Temple's inequality by Wick ordering in two dimensions

(a) A particle in two dimensions has H = −∇² + V with V = x⁴/4 + x²y²/2 + y⁴/2 + x² + 4y² (ħ²/2m = 1). E₀ is its lowest energy. Enclose E₀ from the mean and variance of H in a Gaussian.
(b) As in (a), with V = 2x⁴ + x²y²/2 + y⁴/2 + x² + 4y².

Bounds are rounded outwards (lower ones down, upper ones up), and energy variances are rounded up. Gaps and percentages come from the rounded numbers as printed.

(a) The ground state is unchanged by every reversal of coordinates that keeps V; let E₁ be the next such level. With V₀ = 9x²/4 + 4y²,
  V − V₀ = (1/4)(x² + y² − 5/2)² + (1/4)(y² + 1/2)² + y² − 13/8
V₀'s first such excited state is the one that grows as x² times its Gaussian, at 3/2 + 2 + 3 + 3 = 19/2, so E₁ ≥ 19/2 − 13/8 = 63/8 = ρ. If E₁ ≥ ρ, then (H − E₀)(H − ρ) ≥ 0, so a state of mean energy η < ρ and variance σ² gives Temple's bounds η − σ²/(ρ − η) ≤ E₀ ≤ η.

If a Gaussian φ² gives x the variance α, the Wick powers :x²: = x² − α, :x³: = x³ − 3αx and :x⁴: = x⁴ − 6αx² + 3α² are orthogonal, with ⟨(:xⁿ:)²⟩ = n!αⁿ. Mixed powers are their products. In them, the constant term of Hφ/φ is η and the rest gives σ².

Take φ = e^(−3x²/4 − y²), with variances (1/3, 1/4). Then
  Hφ/φ = x⁴/4 + x²y²/2 + y⁴/2 − 5x²/4 + 7/2
    = (1/4):x⁴: + (1/2):x²y²: + (1/2):y⁴: − (5/8):x²: + (11/12):y²: + 317/96
  σ² = (1/4)²(8/27) + (1/2)²(1/36) + (1/2)²(3/32) + (5/8)²(2/9) + (11/12)²(1/8) ≤ 0.241
with 44% of that from :y²:. So η = 317/96 and E₀ ≥ 317/96 − 0.241/(63/8 − 317/96) > 3.2493.

Take φ = e^(−2x²/3 − 9y²/8), with variances (3/8, 2/9). Then
  Hφ/φ = x⁴/4 + x²y²/2 + y⁴/2 − 7x²/9 − 17y²/16 + 43/12
    = (1/4):x⁴: + (1/2):x²y²: + (1/2):y⁴: − (5/48):x²: − (5/24):y²: + 22649/6912
  σ² = (1/4)²(243/512) + (1/2)²(1/36) + (1/2)²(128/2187) + (5/48)²(9/32) + (5/24)²(8/81) ≤ 0.0586
with 51% of that from :x⁴:. So η = 22649/6912 and E₀ ≥ 22649/6912 − 0.0586/(63/8 − 22649/6912) > 3.2640.

So 3.2640 ≤ E₀ ≤ 3.2768, a gap of 0.39% of the zero-point energy. Numerically (uncertified) E₀ ≈ 3.27190. On the same scale the lower bounds 3.2493 and 3.2640 miss it by 0.69% and 0.24%, and the upper bounds 3.3021 and 3.2768 by 0.92% and 0.15%.

(b) With V₀ = 4x² + 4y²,
  V − V₀ = 2(x² + y²/8 − 3/4)² + (15/32)(y² + 2/5)² − 6/5
V₀'s first such excited state is the one that grows as x² times its Gaussian, at 2 + 2 + 4 + 4 = 12, so E₁ ≥ 12 − 6/5 = 54/5 = ρ.

Take φ = e^(−x² − y²), with variances (1/4, 1/4). Then
  Hφ/φ = 2x⁴ + x²y²/2 + y⁴/2 − 3x² + 4
    = 2:x⁴: + (1/2):x²y²: + (1/2):y⁴: + (1/8):x²: + (7/8):y²: + 15/4
  σ² = 2²(3/32) + (1/2)²(1/64) + (1/2)²(3/32) + (1/8)²(1/8) + (7/8)²(1/8) ≤ 0.5
with 75% of that from :x⁴:. So η = 15/4 and E₀ ≥ 15/4 − 0.5/(54/5 − 15/4) = 2075/564 > 3.679.

So 3.679 ≤ E₀ ≤ 3.750, a gap of 1.9% of the zero-point energy. Numerically (uncertified) E₀ ≈ 3.7222. On the same scale the lower bound misses it by 1.2%, and the upper by 0.75%.